A moment hierarchy for spins 3/2 on a 14-site fragment of the body-centred cubic lattice

All 14 sites have spin s = 3/2. H = Σ J Sᵢ·Sⱼ over 24 bonds:
J = 1 on 1–4, 1–5, 1–8, 1–9, 2–5, 2–6, 2–9, 2–10, 3–6, 3–7, 3–10, 3–11, 4–12, 5–12, 5–13, 6–13, 6–14, 7–14, 8–12, 9–12, 9–13, 10–13, 10–14, 11–14
It has 2.7×10⁸ states and 256 site symmetries. Enclose its ground-state energy E₀.

Bounds are rounded outwards (lower ones down, upper ones up). Gaps and percentages come from the printed bounds.

Luttinger–Tisza. As a matrix, J + diag(μ) ⪰ 0 for μ = 4 on {1,2,3,5,6,9,10,12,13,14} and 2 on {4,7,8,11}. Then H + ½Σ μSᵢ² is a sum of squares, and E₀ ≥ −½Σ μ s(s+1) = −½(10×4×3.75 + 4×2×3.75) ≥ −90.000. With s² instead, unentangled states have ⟨H⟩ ≥ −54.000.

Or split H into solvable pieces and their symmetry images, and add up the minima. S(A) sums the spins on the sites A:
  S(1,12)·S(4,5,8,9) ≥ −3×(6 + 1) = −21; likewise S(3,14)·S(6,7,10,11)
  S(2,13)·S(5,6,9,10) ≥ −3×(6 + 1) = −21
So E₀ ≥ −2×21 − 21 = −63. Luttinger–Tisza's optimum would make S(1,12)·S(4,5,8,9) ≈ −30.0, below its minimum.

From above, couple spins of sizes a and b to c (a ⊗ b → c), step by step. In a coupled state Sᵢ acts as gᵢS(A) (projection theorem), with g = 1 at first. Joining A to B adds the energy K times the product S(A)·S(B), where K = Σ J gᵢgⱼ over the bonds between them:
  Align S(1,12) to 3: g = 1/2.
  Align S(2,13) to 3: g = 1/2.
  Align S(3,14) to 3: g = 1/2.
  Align S(4,5,8,9) to 6: g = 1/4.
  Align S(6,7,10,11) to 6: g = 1/4.
  S(3,14) with S(6,7,10,11), 3 ⊗ 6 → 3: product (12 − 12 − 42)/2 = −21, K = 8×1×(1/4)×(1/2) = 1, energy −21; g scales by (12 − 21)/12 = −3/4 and 7/4.
  S(1,12) with S(4,5,8,9), 3 ⊗ 6 → 3: product (12 − 12 − 42)/2 = −21, K = 8×1×(1/4)×(1/2) = 1, energy −21; g scales by (12 − 21)/12 = −3/4 and 7/4.
  S(1,4,5,8,9,12) with S(3,6,7,10,11,14), 3 ⊗ 3 → 6: product (42 − 12 − 12)/2 = 9, K = 0, energy 0; g scales by 1/2 and 1/2.
  S(1,3…12,14) with S(2,13), 6 ⊗ 3 → 3: product (12 − 42 − 12)/2 = −21, K = 8×1×(7/32)×(1/2) = 0.875, energy −18.375.
So E₀ ≤ −2×21 − 18.375 = −60.375, with S = 3.

Matrix-product states of spin 3 keeping 10, 30 and 100 multiplets (1 s) certify E₀ ≤ −61.644, −61.6651 and −61.6651. From below, minimize ⟨H⟩ over moments that obey ⟨O†O⟩ ≥ 0 for O in a growing span of operators, and two commutator conditions that any ground state meets. Quadratics are Sᵢ·Sⱼ, Sᵢ×Sⱼ and the symmetric traceless tensors SᵢᵃSⱼᵇ (also with i = j). Gaps are relative to the best trial energy, −61.6651:
  the identity and the 14 spins, which is Luttinger–Tisza with the best μ (16 moments, <0.1 s): E₀ ≥ −90.000, gap 46%
  + quadratics on the 24 bonds (92 moments, 0.1 s): E₀ ≥ −62.808, gap 1.9%
  + quadratics on 51 pairs within distance 2 (232 moments, 0.2 s): E₀ ≥ −61.914, gap 0.40%
  + quadratics on all 91 pairs (317 moments, 0.4 s): E₀ ≥ −61.768, gap 0.17%
  + ⟨[H, Sᵢ·Sⱼ×Sₖ]⟩ = 0 (317 moments, 0.2 s): E₀ ≥ −61.753, gap 0.14%
  + ⟨[O†, [H, O]]⟩ ≥ 0 (317 moments, 0.9 s): E₀ ≥ −61.739, gap 0.12%
  + Sᵢ(Sⱼ·Sₖ) and Sᵢ·Sⱼ×Sₖ on connected sites (970 moments, 2 s): E₀ ≥ −61.6733, gap 0.013%
So −4.40524 ≤ E₀/14 ≤ −4.40465. Entanglement gains at least −54 + 61.6651 = 7.6651, and the enclosure's width, 0.0082, is 0.11% of that.

The quadratics gain 28.232 in reaching −61.768. That bound falls to −64.110 (8% of the gain lost) without Sᵢ·Sⱼ, falls to −76.222 (51% of the gain lost) without Sᵢ×Sⱼ and barely changes without the tensors.

Uncertified mean ⟨Sᵢ·Sⱼ⟩ in the last relaxation (trial state in brackets), for 63 of the 91 pairs:
  distance 1: −2.69 (−2.69) on 8 pairs like 1–4, −2.49 (−2.49) on 8 pairs like 1–5, −2.54 (−2.54) on 8 pairs like 2–5
  distance 2: 2.03 (2.03) on 8 pairs like 1–2, 2.25 (2.25) on 2 pairs like 1–12, 2.25 (2.25) on 2–13, 2.16 (2.16) on 8 pairs like 4–5
  distance 3: −1.87 (−1.87) on 8 pairs like 1–6
  distance 4: 1.70 (1.70) on 4 pairs like 1–3
  distance 5: −1.77 (−1.77) on 8 pairs like 1–7
The pieces' gap of 2.2% arises as the trial state's unrounded correlations give S(1,12)·S(4,5,8,9) ≈ −20.69 against −21 and S(2,13)·S(5,6,9,10) ≈ −20.28 against −21.

With ⟨H⟩ at most the trial energy, quadratics and commutators certify that in any ground state ⟨Sᵢ·Sⱼ⟩, averaged over the 8 pairs like 1–5, is in [−2.51, −2.46], below the unentangled limit −2.25. Likewise 11.5 ≤ S(S+1) ≤ 12.4, so the total spin is 3. As no loop is frustrated, Lieb–Mattis agrees.